A two-dimensional donor with Rashba and Dresselhaus couplings, in a Zeeman field

In effective atomic units, H = ½p² + 2σ_xp_y − σ_yp_x − 2σ_z − 1/r, with Pauli matrices σ. The Rashba and Dresselhaus constants are 1.5 and 0.5, with x along [110]. Enclose E, the second level with J_z = L_z + σ_z/2 ≡ 1/2 mod 2, in the 2D continuum.

Bounds, including intermediate ones, are rounded outwards (lower ones down, upper ones up), and each ε up to which W ≥ 0 is proved is rounded down. Gaps and percentages come from the printed numbers.

Without the attraction, H₀ has the lowest band ½p² − √((2p_y)² + p_x² + 2²). At its minimum the spin makes an angle with the field whose cosine is 0.5, and the energy is E₀ = −2²/2 − 2²/8 = −2.5.

Giving 0.13p² to the attraction puts its second level in this sector, n = 3/2, at −(2/9)/0.26. Then the band of H₀ − 0.13p² starts at −2²/1.48 − 0.74·2²/8 ≥ −3.0728. Together, E ≥ −3.9276.

To prove E ≥ ε, show that H − ε has at most one negative eigenvalue. For a share t of the kinetic energy, write H − ε = [t(p² + λ²)/2 − 1/r] + W. The bracket is diagonal in the Sturmians, which are Coulomb functions with the common exponent λ and ⟨1/r⟩ = 1. Its entries are tλn − 1, with n = radial nodes + |m| + ½, so only the first few are negative. If W ≥ 0, then W ≥ WP(PWP)⁻¹PW for any projector P (Aronszajn), and with P on a few Sturmians that leaves a finite matrix.

Now P takes all Sturmians with n ≤ N. The upper bound is Rayleigh–Ritz's in the same shells, with its own λ, and both are checked in interval arithmetic.
N | functions | λ | t | lower | upper | gap/binding | seconds, given λ
3/2 | 4 | 1.8 | 0.27 | −3.55 | −2.22 | 3.5 | 0.009
5/2 | 9 | 2 | 0.18 | −3.22 | −2.60 | 1.6 | 0.01
9/2 | 25 | 2 | 0.125 | −2.981 | −2.803 | 0.47 | 0.01
13/2 | 49 | 2 | 0.109 | −2.910 | −2.862 | 0.13 | 0.02
19/2 | 100 | 2 | 0.103 | −2.8846 | −2.8794 | 0.014 | 0.03
27/2 | 196 | 2 | 0.1 | −2.882283 | −2.88209 | 5.0e-4 | 0.04
39/2 | 400 | 2 | 0.1 | −2.88219695 | −2.88219613 | 2.1e-6 | 0.2
49/2 | 625 | 2 | 0.1 | −2.8821965966 | −2.8821965899 | 1.8e-8 | 0.5
The binding energy obeys 0.3821965899 ≤ E₀ − E ≤ 0.3821965966, and relative gaps use its lower end. The earlier lower bound falls short of the best upper one by 274% (shared kinetic energy).

Keeping only the lowest angular momenta, at N = 27/2 and the same λ, with t searched afresh:
max abs(m) | its weight in ψ at N = 49/2 (uncertified) | lower | upper
0 | 0.4104 | −4.1 | −2.22
1 | 0.1255 | −3.40 | −2.60
2 | 0.2501 | −3.21 | −2.74
3 | 0.0616 | −3.02 | −2.809
4 | 0.0981 | −2.963 | −2.847

At N = 27/2 and λ = 2, a small t leaves more Sturmians with tλn < 1, and a large t makes W ≥ 0 fail sooner:
t | 1/(tλ) | W ≥ 0 is proved up to ε = | lower
0.01 | 50.0 | −2.5353 | none found
0.03 | 16.7 | −2.6069 | none found
0.06 | 8.33 | −2.7177 | −2.88274
0.1 | 5.00 | −2.8723 | −2.882283
0.2 | 2.50 | −3.3000 | −3.301

The best Ritz function's moments (uncertified) are ⟨1/r⟩ ≈ 0.712, ⟨r⟩ ≈ 1.79, ⟨σ_xp_y⟩ ≈ −1.32, ⟨σ_yp_x⟩ ≈ 0.0934 and ⟨σ_z⟩ ≈ 0.579.

Other levels, bounded the same way:
sector | level | lower | upper | level − E ≥ | ≤
J_z ≡ −1/2 mod 2 | 1 | −4.01113 | −4.01112 | −1.12894 | −1.12892
J_z ≡ 1/2 mod 2 | 1 | −5.30937 | −5.30936 | −2.42718 | −2.42716

Varying the Zeeman field:
Zeeman field | E₀ | binding at least | at most
0 | −2 | 0.31289 | 0.31295
1 | −2.125 | 0.32619 | 0.32623
2 | −2.5 | 0.38219 | 0.38220
4 | −4 | 0.45237 | 0.45239
8 | −8 | 0.30926 | 0.30928
So the binding energy isn't monotonic in it.